Bounds on the spread of a 8σ hole in AlCN

AlCN is linear, in the order Al–C–N along z. It has Al–C = 2.03 Å and C–N = 1.17 Å. Ĥ is the Coulomb Hamiltonian of 8 electrons (18 more are frozen) in 9 orbitals: 8σ² 2π⁴ 9σ² of Hartree–Fock (RHF) in cc-pVDZ, and the lowest 5 of the 6 virtual combinations closest to the STO-3G space. Its rounded integrals define a finite-basis problem, not the continuum one. Energies are in eV, with totals counted from E(RHF) = −334.228 Eh. The Fock levels are 8σ −14.77 (75% on N), 2π −12.45 (53% on N), 9σ −9.30 (87% on Al), 3π 3.64 (89% on Al), 4π 9.59 (51% on C) and 10σ 10.22 (75% on Al). Percentages are uncertified weights of orbitals on atoms and, below, of vectors in excitations i → a of the RHF determinant (only the largest are listed).

ψ is the lowest of 1386 ¹A₁ states (in C₂v). An electron is suddenly removed from 8σ. Bound the probability F(t) that the ion is left less than t above ψ, from k Lanczos steps on the normalized hole state. Their diagonal and off-diagonal elements a_k and b_k are fixed by its first 2k energy moments (ψ comes from an untimed, verified diagonalization). Bounds are rounded outwards. Widths are taken from the printed bounds; other table entries, intermediate steps and diagnostics use unrounded values.

The 8σ spin orbital has occupation 0.9960, and its hole spreads over 1524 ²A₁ states with mean a₁ = 14.751, against Koopmans' 14.77. The variance, b₁² = 4.395², is 38% 8σ 2π → 4π, 24% 8σ 2π → 3π and 15% 8σ 9σ → 10σ. By Cantelli, F(7) ≤ 4.395²/(4.395² + 7.751²) ≈ 0.244 and F(31) ≥ 16.249²/(4.395² + 16.249²) ≈ 0.931.

With a₂ = 32.333 and b₂ = 9.554, the orthonormal polynomials at t = 19 are p₁ = 4.249/4.395 = 0.9668 and p₂ = (−13.333×0.9668 − 4.395)/9.554 = −1.8092. So a line at 19 can hold at most 1/(1 + 0.9668² + 1.8092²) ≈ 0.193. It does so when the Lanczos matrix is extended to 3×3 with the diagonal element 19 − 9.554×0.9668/(−1.8092) ≈ 24.1, which gives the rounded weights 0.7854 at 13, 0.1920 at 19 and 0.0226 at 39.2. By the Chebyshev–Markov–Stieltjes inequalities, its weight below t, without and with that line, encloses the true one: F(19) is in [0.785, 0.978]. No gap is needed.

The chain goes on with (a, b) = (47.2, 17.4), (56.6, 24.1), …, and 32 steps take 120 ms. The table bounds F(t), and its last row the most that any cell of a fine partition of the energy axis can hold:
t | k = 1 | k = 2 | k = 4 | k = 8 | k = 16 | k = 32
7 | [0, 0.244] | [0, 0.046] | [0, 0.004] | [0, 0.001] | [0, 0.001] | [0, 0.001]
11 | [0, 0.579] | [0, 0.263] | [0, 0.041] | [0, 0.018] | [0.002, 0.005] | [0.003, 0.004]
13 | [0, 0.864] | [0, 0.783] | [0, 0.546] | [0, 0.414] | [0.003, 0.033] | [0.003, 0.004]
15 | [0.003, 1] | [0.211, 0.970] | [0.691, 0.934] | [0.791, 0.924] | [0.904, 0.914] | [0.909, 0.910]
17 | [0.207, 1] | [0.629, 0.975] | [0.853, 0.939] | [0.883, 0.928] | [0.909, 0.915] | [0.912, 0.914]
19 | [0.482, 1] | [0.785, 0.978] | [0.885, 0.946] | [0.901, 0.933] | [0.910, 0.920] | [0.913, 0.915]
23 | [0.778, 1] | [0.882, 0.986] | [0.905, 0.968] | [0.912, 0.956] | [0.914, 0.950] | [0.931, 0.940]
31 | [0.931, 1] | [0.935, 1] | [0.948, 0.998] | [0.958, 0.995] | [0.963, 0.992] | [0.972, 0.986]
any one line | ≤ 1 | ≤ 0.96 | ≤ 0.93 | ≤ 0.92 | ≤ 0.91 | ≤ 0.91

Diagonalization (uncertified) finds the main lines 0.91 at 13.51 (82% 8σ hole), 0.019 at 22.35 (56% 8σ 2π → 4π), 0.023 at 25.50 (77% 8σ 9σ → 10σ) and 0.0061 at 29.03 (40% 2π 9σ² → 3π 10σ). By k = 32, at least 9% of the 8σ hole is provably outside its strongest line.

For each hole, the same bounds on F at a window's two ends bound the weight in it:
hole | occupation | a₁ | b₁ | k | heaviest Ritz line | window | weight in it
8σ | 0.996 | 14.75 | 4.40 | 32 | 0.906 at 13.51 | 12 to 16 | [0.905, 0.908]
2π | 0.969 | 13.29 | 3.41 | 32 | 0.948 at 12.55 | 11 to 15 | [0.948, 0.950]
9σ | 0.970 | 9.73 | 2.20 | 32 | 0.975 at 9.41 | 7 to 11 | [0.974, 0.975]